A waveguide of width 3 with three bulges

x | 0 | 1 | 3 | 5 | 11 | 12 | 18 | 20 | 23 | 25
ceiling | 3 | 2 | 4 | 5 | 3 | 6 | 3 | 6 | 6 | 3
floor | 0 | 0 | 0 | 0 | 0 | 0 | 0 | 0 | 0 | 0

Two hard walls run straight between these heights, and level beyond them. Bound the eigenvalues λₙ of −∇² below the continuum.

Bounds are rounded outwards (lower ones down, upper ones up), and all levels with the potential V are rounded down. Gaps and percentages come from the printed numbers.

The continuum's edge is π²/9 = 1.096623. A cross-section of width w costs at least V = π²/w², so the lowest level of −f″ + Vf is a lower bound. Trial states f(x) times the local transverse ground state instead see W = V + (π²(a² + ab + b²)/3 + (a − b)²/4)/w², where a and b are the floor's and ceiling's slopes. So every level of −f″ + Wf is an upper bound (Born–Huang).

x | w | a, b | Ww²
0 to 1 | 3 to 2 | 0, −1 | 4π²/3 + 1/4 = 13.41
1 to 3 | 2 to 4 | 0, 1 | 4π²/3 + 1/4 = 13.41
3 to 5 | 4 to 5 | 0, 1/2 | 13π²/12 + 1/16 = 10.75
5 to 11 | 5 to 3 | 0, −1/3 | 28π²/27 + 1/36 = 10.26
11 to 12 | 3 to 6 | 0, 3 | 4π² + 9/4 = 41.73
12 to 18 | 6 to 3 | 0, −1/2 | 13π²/12 + 1/16 = 10.75
18 to 20 | 3 to 6 | 0, 3/2 | 7π²/4 + 9/16 = 17.83
20 to 23 | 6 | 0, 0 | π² = 9.870
23 to 25 | 6 to 3 | 0, −3/2 | 7π²/4 + 9/16 = 17.83

At the energy edge − κ², the solution that decays on the left starts with f′/f = κ. By Sturm, a level lies lower exactly if f has a node or ends with f′/f < −κ. In unit steps, integrate with each step's least V at κ = 0.84, and with its largest W at κ = 0.69. The integration carries unrounded values.

to x | w there | least V | f′/f | largest W | f′/f
1 | 2 | 1.097 | 0.840 | 3.352 | 1.604
2 | 3 | 1.097 | 0.840 | 3.352 | 1.651
3 | 4 | 0.617 | 0.589 | 1.490 | 1.016
4 | 9/2 | 0.487 | 0.435 | 0.672 | 0.534
5 | 5 | 0.395 | 0.306 | 0.531 | 0.285
6 | 14/3 | 0.395 | 0.237 | 0.471 | 0.098
7 | 13/3 | 0.453 | 0.242 | 0.547 | 0.020
8 | 4 | 0.526 | 0.301 | 0.641 | 0.040
9 | 11/3 | 0.617 | 0.399 | 0.763 | 0.170
10 | 10/3 | 0.734 | 0.521 | 0.924 | 0.386
11 | 3 | 0.888 | 0.655 | 1.140 | 0.625
12 | 6 | 0.274 | 0.317 | 4.636 | 1.966
13 | 11/2 | 0.274 | 0.147 | 0.356 | 0.530
14 | 5 | 0.326 | 0.070 | 0.430 | 0.208
15 | 9/2 | 0.395 | 0.069 | 0.531 | 0.096
16 | 4 | 0.487 | 0.152 | 0.672 | 0.134
17 | 7/2 | 0.617 | 0.318 | 0.878 | 0.330
18 | 3 | 0.806 | 0.534 | 1.195 | 0.638
19 | 9/2 | 0.487 | 0.413 | 1.982 | 1.102
20 | 6 | 0.274 | 0.204 | 0.881 | 0.666
21 | 6 | 0.274 | 0.068 | 0.274 | 0.156
22 | 6 | 0.274 | −0.050 | 0.274 | −0.202
23 | 6 | 0.274 | −0.181 | 0.274 | −0.771
24 | 9/2 | 0.274 | −0.373 | 0.881 | −1.833
25 | 3 | 0.487 | −0.439 | 1.982 | node

The first ends above −0.84 with no node, so no level is below 0.3910. The second has a node, so λ₁ ≤ 0.6206. These and finer steps give these levels, where with V only the first is a bound:

step | levels with V | with W
1 | 0.4024, 0.4819, 0.5661, 0.7282, 0.8576, 0.9820 | 0.6063, 0.7076, 0.7834
1/4 | 0.4320, 0.5284, 0.6008, 0.8085, 0.9227, 1.0524 | 0.5499, 0.6593, 0.7013, 1.0685
1/32 | 0.4420, 0.5449, 0.6120, 0.8358, 0.9441, 1.0741 | 0.5372, 0.6466, 0.6818, 1.0442, 1.09440

Cutting off a lead 1.5 widths down with a Robin wall of coefficient κ leaves a tail that costs at least its threshold minus κ². So λₙ is at least the smaller of that and the cut region's n-th level, which finite elements bound by Lehmann–Goerisch. The same functions, with tails that decay at the rate κ, give upper bounds. Binding is the edge minus the upper bound.

n | κ | lower | upper | binding/edge | gap/binding
1 | 0.7654 | 0.510577 | 0.510579 | 53.4% | 0.00034%
2 | 0.6911 | 0.618879 | 0.618892 | 43.6% | 0.0027%
3 | 0.6715 | 0.645504 | 0.645507 | 41.1% | 0.00067%
4 | 0.3692 | 0.960146 | 0.960196 | 12.4% | 0.037%
5 | 0.282 | 1.01699 | 1.01703 | 7.26% | 0.050%

Neumann cuts at x = 0 and 25 leave level 6 at or above 1.132, so exactly five levels lie below the edge. Of the binding energies of the first five, in steps of 1/32, V gives 112%, 115%, 107%, 191% and 192%, and W gives 95%, 94%, 92%, 38% and 3%. The stepped V also has one spurious level.